Bounds from concavity in the Hubbard model on the Lieb ladder at n = 1

Spin-½ electrons move on an infinite one-dimensional lattice with sites A, B, C, D and E in each cell. Each cell's bonds, with the far end's cell offset in brackets, are of two types:
  α: A–C, B–D, C–A(1), D–B(1)
  β: A–E, B–E
Coordination numbers are 3 for A and B, and 2 for C, D and E.

  H = −Σ_bonds t T_ij + Σ_sites (U/2) q_i²,

with T_ij = Σ_σ (c†_iσ c_jσ + h.c.) and q_i = n_i − 1. Here t = 1 and U = 4. There is n = 1 electron per site, and e is the ground-state energy per site. What do energy bounds at other values of U prove about w = ⟨∂H/∂U⟩ per site, in any ground state at U = 4?

Bounds on e and w are rounded outwards (lower ones down, upper ones up), and a tiny safety margin can shift even round values. Gaps come from the printed numbers.

Here w = 0.2⟨q_i² on A and B⟩ + 0.2⟨q_i² on C and D⟩ + 0.1⟨q_i² on E⟩, averaged over equivalent terms. The ground state at U = 4 is a trial state at any other U, so e(U) ≤ e(4) + (U − 4)w. A lower bound at a larger U therefore limits w from below, and one at a smaller U from above.

Lower bounds come from Anderson's argument. In a symmetry-averaged state equivalent terms have equal means, so one cell of H has the same mean as any cluster operator h with the same total coefficient for each type of term. That mean is at least the lowest level of h over all particle numbers. The equivalent sites are A ~ B and C ~ D. The coefficients are optimized on the sites C0 A1 C1 E1, and then on A0 C0 D0 A1 B1 C1 D1 E1, there with T_ij and S_i·S_j allowed on further pairs (S_i the spin at i), in 22 s a point. Sites are named by position, so B1 is site B of cell 1. Upper bounds are from matrix-product states of bond dimension up to 56. The gap between the two is given relative to the energy that the upper bound gains over uncorrelated sites, filled at random so as to minimize just the on-site terms. These have energy 0.

At U = 4, with sites numbered from 1 as listed, the coefficients on four sites round to
  h = −4(T_12 + T_23)/2 − 2 T_24 + 4 q_2² + 4(q_1² + q_3²)/2 + 2 q_4².
With 0, 1, 2, … electrons the lowest levels are about 10.00, 3.39, −1.12, −2.69, −4.000, −2.69, −1.12, 3.39, 10.00. The proved minimum gives e ≥ −4.0001/5 ≥ −0.801.

At U = 8, the coefficients on four sites round to
  h = −4(T_12 + T_23)/2 − 2 T_24 + 8 q_2² + 8(q_1² + q_3²)/2 + 4 q_4².
The levels are about 20.00, 10.00, 4.00, 0.53, −2.472, 0.53, 4.00, 10.00, 20.00. The proved minimum gives e ≥ −2.4722/5 ≥ −0.495.

The table's other lower bounds, including all those on 8 sites, come from separate certificates that are not shown. Unless stated otherwise, what follows uses the better lower bound in each row.
U | lower bound, 4 sites | lower bound, 8 sites | upper bound | gap
0 | −1.386 | −1.366 | – | –
1 | −1.211 | −1.153 | – | –
2 | −1.055 | −0.970 | −0.890 | 9.0%
3 | −0.918 | −0.816 | – | –
4 | −0.801 | −0.689 | −0.625 | 10%
6 | −0.620 | −0.505 | – | –
8 | −0.495 | −0.390 | −0.361 | 8.0%
12 | −0.345 | −0.263 | – | –
16 | −0.263 | −0.198 | – | –

The chords from U = 4 are:
  to 0: w ≤ (−0.625 + 1.366)/4 ≤ 0.186
  to 1: w ≤ (−0.625 + 1.153)/3 ≤ 0.176
  to 2: w ≤ (−0.625 + 0.970)/2 ≤ 0.173
  to 3: w ≤ (−0.625 + 0.816) ≤ 0.191
  to 6: w ≥ (−0.505 + 0.625)/2 ≥ 0.060
  to 8: w ≥ (−0.390 + 0.625)/4 ≥ 0.058
  to 12: w ≥ (−0.263 + 0.625)/8 ≥ 0.045
  to 16: w ≥ (−0.198 + 0.625)/12 ≥ 0.035
So 0.060 ≤ w ≤ 0.173, from U = 6 and 2. The trial state has 0.104 (uncertified). With four sites the range is 0.035 to 0.191. The short chord to 3 is not the best, and over so small a step the gap 0.064 amounts to 0.064 in w.

At U = 2 the best chords go to 4 and 0: w ≥ (−0.689 + 0.890)/2 ≥ 0.100 and w ≤ (−0.890 + 1.366)/2 ≤ 0.238, against 0.165 in the trial state.
At U = 8 the best chords go to 12 and 6: w ≥ (−0.263 + 0.361)/4 ≥ 0.024 and w ≤ (−0.361 + 0.505)/2 ≤ 0.072, against 0.040 in the trial state.
Thus w falls by at least 0.028 from U = 2 to 8. Concavity also fills in the table: e(5) is at least the average of −0.689 and −0.505, so at least −0.597, and at most −0.625 + 1 × (0.173) ≤ −0.452.